Electrons at fillings 1/4, 2/5 and 4/7 of the lowest Landau level, between two metal gates

Spin-polarized electrons on the infinite plane are confined to the lowest Landau level, with ν particles per flux quantum. Lengths are in magnetic lengths ℓ, and energies in e²/ℓ. Metal planes lie at distance 3 on both sides. The pair potential is v(r) = Σⱼ (−1)ʲ/√(r² + 36j²), summed over all integers j, with transform v̂(k) = 2π tanh(3k)/k. We bound ε, the least interaction energy per particle less the uniform mean field, in this projected model.

Bounds are rounded outwards: lower ones and their terms down, and upper ones (the trial states' energies) up. Gaps and percentages come from the printed numbers.

The guiding centres Rⱼ have a structure factor s = ⟨|Σⱼ exp(ik·Rⱼ)|²⟩/N ≥ 0, averaged over angles and without the mean density's peak. Write x = k² and [f] = ∫s f exp(−x/2) dx. A particle has on average aₘ = 2ν − 2(−1)ᵐ + [Lₘ] ≥ 0 partners of relative angular momentum m, with Laguerre's Lₘ(x). The statistics make aₘ = 0 for even m. Pairs of holes can't be negative in number either, so aₘ ≥ 8 − 4/ν for odd m. With U = v̂/(4π), ε = ε₀ + [U]/2, where ε₀ = −½∫U exp(−x/2) dx = −0.51498, rounded down. Since s ≥ 0, any W ≤ U has [W] ≤ [U]. A certificate is a W whose moment the constraints bound from below. Interval arithmetic proves each inequality for all x > 0.

Those are the pair constraints. For three-fermion operators O, ⟨O†O + OO†⟩ ≥ 0 gives matrix conditions on the same unknowns. T2 is for a pair with odd m and a hole with angular momentum j about it, up to some m + j. Its diagonal is aₘ/4 + [ψ] ≥ 1, where ψ = 2(i!/(i + l)!) xˡ Lᵢ⁽ˡ⁾(x)² exp(−x/2), i = min(m, j) and l = |m − j|. T1 is for three particles, up to some total angular momentum, and starts with 3a₁ + a₃ ≥ 16 − 16/(3ν).

ν = 1/4. Use T2 for m = 1 and j = 2, with ψ = x(2 − x)² exp(−x/2).
W = 0.463L₀ + 0.0915L₁ + 0.018L₂ + 0.003L₃ + 0.014ψ = 0.5755 − 0.1365x + 0.027x²/2 − 0.003x³/6 + 0.014ψ ≤ U

x | 0.5 | 1 | 2 | 4 | 7.2 | 11.5 | 15
U | 0.6871 | 0.4975 | 0.3534 | 0.2500 | 0.1863 | 0.1474 | 0.1291
W | 0.5228 | 0.4605 | 0.3525 | 0.2438 | 0.1804 | 0.0769 | −0.1024

So [W] = 0.787 − 1.151ν + 0.088a₁ + 0.003a₃ + 0.014(a₁/4 + [ψ] − 1), and ε ≥ −0.51498 + 0.24962 = −0.26536.

ν = 2/5.
W = 0.444L₀ + 0.076L₁ + 0.019L₂ + 0.005L₃ = 0.544 − 0.129x + 0.034x²/2 − 0.005x³/6 ≤ U

x | 0.5 | 1 | 2 | 2.8 | 4 | 7.2 | 10 | 15
U | 0.6871 | 0.4975 | 0.3534 | 0.2988 | 0.2500 | 0.1863 | 0.1581 | 0.1291
W | 0.4836 | 0.4312 | 0.3473 | 0.2978 | 0.2467 | 0.1854 | 0.1207 | −0.3785

So [W] ≥ 0.34213 + 0.061a₁ + 0.005(3a₁ + a₃ − 8/3), and ε ≥ −0.51498 + 0.17106 = −0.34392.

ν = 4/7.
W = 0.4444L₀ + 0.076L₁ + 0.019L₂ + 0.0055L₃ = 0.5449 − 0.1305x + 0.0355x²/2 − 0.0055x³/6 ≤ U

x | 0.5 | 1 | 2 | 2.9 | 4 | 6.4 | 10 | 15
U | 0.6871 | 0.4975 | 0.3534 | 0.2936 | 0.2500 | 0.1976 | 0.1581 | 0.1291
W | 0.4840 | 0.4312 | 0.3476 | 0.2934 | 0.2482 | 0.1964 | 0.0982 | −0.5126

So [W] ≥ 0.23722 + 0.0595(a₁ − 1) + 0.0055(3a₁ + a₃ − 20/3), and ε ≥ −0.51498 + 0.11861 = −0.39637.

Upper bounds come from Hartree–Fock states. Uniform occupation gives νε₀, and each density wave adds its direct energy less its exchange. Laughlin's 1/p state has aₘ = 0 for m < p, so its energy is at most the largest that the constraints then allow.

State | ν = 1/4 | ν = 2/5 | ν = 4/7
uniform occupation | −0.1287 | −0.2059 | −0.2942
stripes | −0.2161 (period 4.5) | −0.2883 (period 4.1) | −0.3538 (period 4)
triangular Wigner crystal | −0.2428 | −0.3039 | −0.3636 (of holes)
triangular crystal of 2-particle bubbles | −0.1837 | −0.2821 | −0.3509 (of holes)
Laughlin fluid | −0.1152 (1/3 with quasiholes) | – | –
domains of Laughlin's 1/3 and 2/3 | – | −0.2193 | −0.2951

Optimized lower bounds follow, first from the pair constraints up to a given m, and last with one group of them left out.

Constraints | ν = 1/4 | ν = 2/5 | ν = 4/7 | Time
s ≥ 0 alone | −0.5150 | −0.5150 | −0.5150 | –
m ≤ 1 | −0.2854 | −0.3507 | −0.4005 | 0.03 s
m ≤ 3 | −0.2647 | −0.3467 | −0.3989 | 0.03 s
m ≤ 5 | −0.2619 | −0.3450 | −0.3975 | 0.04 s
m ≤ 7 | −0.2619 | −0.3450 | −0.3975 | 0.05 s
m ≤ 11 | −0.2616 | −0.3443 | −0.3971 | 0.08 s
m ≤ 15 | −0.2613 | −0.3442 | −0.3971 | 0.09 s
m ≤ 19 | −0.2613 | −0.3442 | −0.3971 | 0.09 s
pairs and T1 to 15 | −0.2613 | −0.3422 | −0.3952 | 0.2 s
pairs and T2 to 4 | −0.2613 | −0.3442 | −0.3969 | 0.09 s
pairs and T2 to 10 | −0.2602 | −0.3361 | −0.3872 | 0.5 s
pairs and T1 to 15 and T2 to 16 | −0.2575 | −0.3347 | −0.3862 | 1.1 s
m ≤ 19 without the statistics' zeros | −0.2616 | −0.3466 | −0.3983 | –
m ≤ 19 without aₘ ≥ 0 | −0.3214 | −0.3601 | −0.3971 | –
m ≤ 19 without hole pairs | – | – | −0.4044 | –

With gaps relative to the best trial state's gain over uniform occupation:
At ν = 1/4, −0.2575 ≤ ε ≤ −0.2428 (13%); T1 and T2 close 21% of the gap that pairs leave.
At ν = 2/5, −0.3347 ≤ ε ≤ −0.3039 (31%); T1 and T2 close 24% of the gap that pairs leave.
At ν = 4/7, −0.3862 ≤ ε ≤ −0.3636 (33%); T1 and T2 close 33% of the gap that pairs leave.

The first amplitudes at the relaxations' optima are uncertified, and 0 means under 0.0005.

m | 1 | 3 | 5 | 7
pseudopotential Vₘ | 0.239 | 0.0930 | 0.0503 | 0.0309
ν = 1/4: aₘ with pair constraints | 0 | 0 | 0.60 | 5.27
with T1 and T2 | 0 | 0 | 2.33 | 0.98
in the best trial state | 0.06 | 0.54 | 1.42 | 1.78
ν = 2/5: aₘ with pair constraints | 0 | 2.04 | 4.31 | 0.16
with T1 and T2 | 0.06 | 2.98 | 1.75 | 0.75
in the best trial state | 0.58 | 2.01 | 2.11 | 1.28
ν = 4/7: aₘ with pair constraints | 1.00 | 3.17 | 3.74 | 1.00
with T1 and T2 | 1.18 | 3.29 | 2.38 | 1.66
in the best trial state | 1.56 | 2.66 | 2.56 | 1.95